Squares of differential operators for a quartic dispersion

(a) On the line, with p = −i d/dx, let H = p⁴ + 6px²p − 2p² + 6x². Enclose E₀, the infimum of ⟨H⟩.
(b) As in (a), with H = p⁴ + 6px²p − 3p² + 6x².
(c) As in (a), with H = p⁴ + 6px²p − 6p² + 6x².

Bounds are rounded outwards (lower ones down, upper ones up). Gaps and percentages come from the rounded numbers as printed.

(a) H is real, so take ψ real. Products are reduced by parts: ∫fψψ′ = −½∫f′ψ², ∫fψ′ψ″ = −½∫f′ψ′² and ∫fψψ″ = ∫(½f″ψ² − fψ′²).

The squares
  ‖ψ″ + (4/3)ψ‖² = ⟨p⁴ − (8/3)p² + 16/9⟩
  6‖xψ′‖² = ⟨6px²p⟩
  (2/3)‖ψ′ + 3xψ‖² = ⟨(2/3)p² + 6x² − 2⟩
add up to ⟨H − 2/9⟩, so E₀ ≥ 2/9 > 0.22.

Mixing xψ′ into the squares does better:
  ‖ψ″ + (29/12)xψ′ + (11/6)ψ‖² = ⟨p⁴ + (841/144)px²p − (73/12)p² − 77/72⟩
  (23/144)‖xψ′ + (10/23)ψ‖² = ⟨(23/144)px²p − 65/1656⟩
  (49/12)‖ψ′ + (59/49)xψ‖² = ⟨(49/12)p² + (3481/588)x² − 59/12⟩
  (47/588)‖xψ‖² = ⟨(47/588)x²⟩
These add up to ⟨H − 1663/276⟩, so E₀ ≥ 1663/276 > 6.02.

The state e^(−3x²/4) has ⟨p⁴⟩ = 27/16, ⟨px²p⟩ = 3/4, ⟨p²⟩ = 3/4 and ⟨x²⟩ = 1/3, so E₀ ≤ 27/16 + 9/2 − 3/2 + 2 = 107/16 < 6.69.

So 6.02 ≤ E₀ ≤ 6.69, a gap of 15% of the height above the least value of H's Weyl symbol (4.49). Numerically (uncertified) E₀ ≈ 6.485. On the same scale the lower bounds 0.22 and 6.02 miss it by 140% and 10%, and the upper by 4.6%.

(b) The squares
  ‖ψ″ + (5/3)ψ‖² = ⟨p⁴ − (10/3)p² + 25/9⟩
  6‖xψ′‖² = ⟨6px²p⟩
  (1/3)‖ψ′ + 4xψ‖² = ⟨(1/3)p² + (16/3)x² − 4/3⟩
  (2/3)‖xψ‖² = ⟨(2/3)x²⟩
add up to ⟨H + 13/9⟩, so E₀ ≥ −13/9 > −1.45.

Mixing xψ′ into the squares does better:
  ‖ψ″ + (39/16)xψ′ + (31/16)ψ‖² = ⟨p⁴ + (1521/256)px²p − (101/16)p² − 31/32⟩
  (15/256)‖xψ′ − (3/5)ψ‖² = ⟨(15/256)px²p + 9/160⟩
  (53/16)‖ψ′ + (71/53)xψ‖² = ⟨(53/16)p² + (5041/848)x² − 71/16⟩
  (47/848)‖xψ‖² = ⟨(47/848)x²⟩
These add up to ⟨H − 107/20⟩, so E₀ ≥ 107/20 = 5.35.

The state e^(−3x²/4) has ⟨p⁴⟩ = 27/16, ⟨px²p⟩ = 3/4, ⟨p²⟩ = 3/4 and ⟨x²⟩ = 1/3, so E₀ ≤ 27/16 + 9/2 − 9/4 + 2 = 95/16 < 5.94.

So 5.35 ≤ E₀ ≤ 5.94, a gap of 12% of the height above the least value of H's Weyl symbol (4.98). Numerically (uncertified) E₀ ≈ 5.733. On the same scale the lower bounds −1.45 and 5.35 miss it by 144% and 7.7%, and the upper by 4.2%.

(c) The squares
  ‖ψ″ + (25/8)ψ‖² = ⟨p⁴ − (25/4)p² + 625/64⟩
  6‖xψ′‖² = ⟨6px²p⟩
  (1/4)‖ψ′ + (9/2)xψ‖² = ⟨(1/4)p² + (81/16)x² − 9/8⟩
  (15/16)‖xψ‖² = ⟨(15/16)x²⟩
add up to ⟨H + 553/64⟩, so E₀ ≥ −553/64 > −8.641.

Mixing xψ′ into the squares does better:
  ‖ψ″ + (12/5)xψ′ + (12/5)ψ‖² = ⟨p⁴ + (144/25)px²p − (36/5)p²⟩
  (6/25)‖xψ′ + (1/6)ψ‖² = ⟨(6/25)px²p − 1/30⟩
  (6/5)‖ψ′ + (13/6)xψ‖² = ⟨(6/5)p² + (169/30)x² − 13/5⟩
  (11/30)‖xψ‖² = ⟨(11/30)x²⟩
These add up to ⟨H − 79/30⟩, so E₀ ≥ 79/30 > 2.633.

The state e^(−5x²/4) has ⟨p⁴⟩ = 75/16, ⟨px²p⟩ = 3/4, ⟨p²⟩ = 5/4 and ⟨x²⟩ = 1/5, so E₀ ≤ 75/16 + 9/2 − 15/2 + 6/5 = 231/80 < 2.888.

So 2.633 ≤ E₀ ≤ 2.888, a gap of 2.9% of the height above the least value of H's Weyl symbol (8.87). Numerically (uncertified) E₀ ≈ 2.8652. On the same scale the lower bounds −8.641 and 2.633 miss it by 130% and 2.6%, and the upper by 0.26%.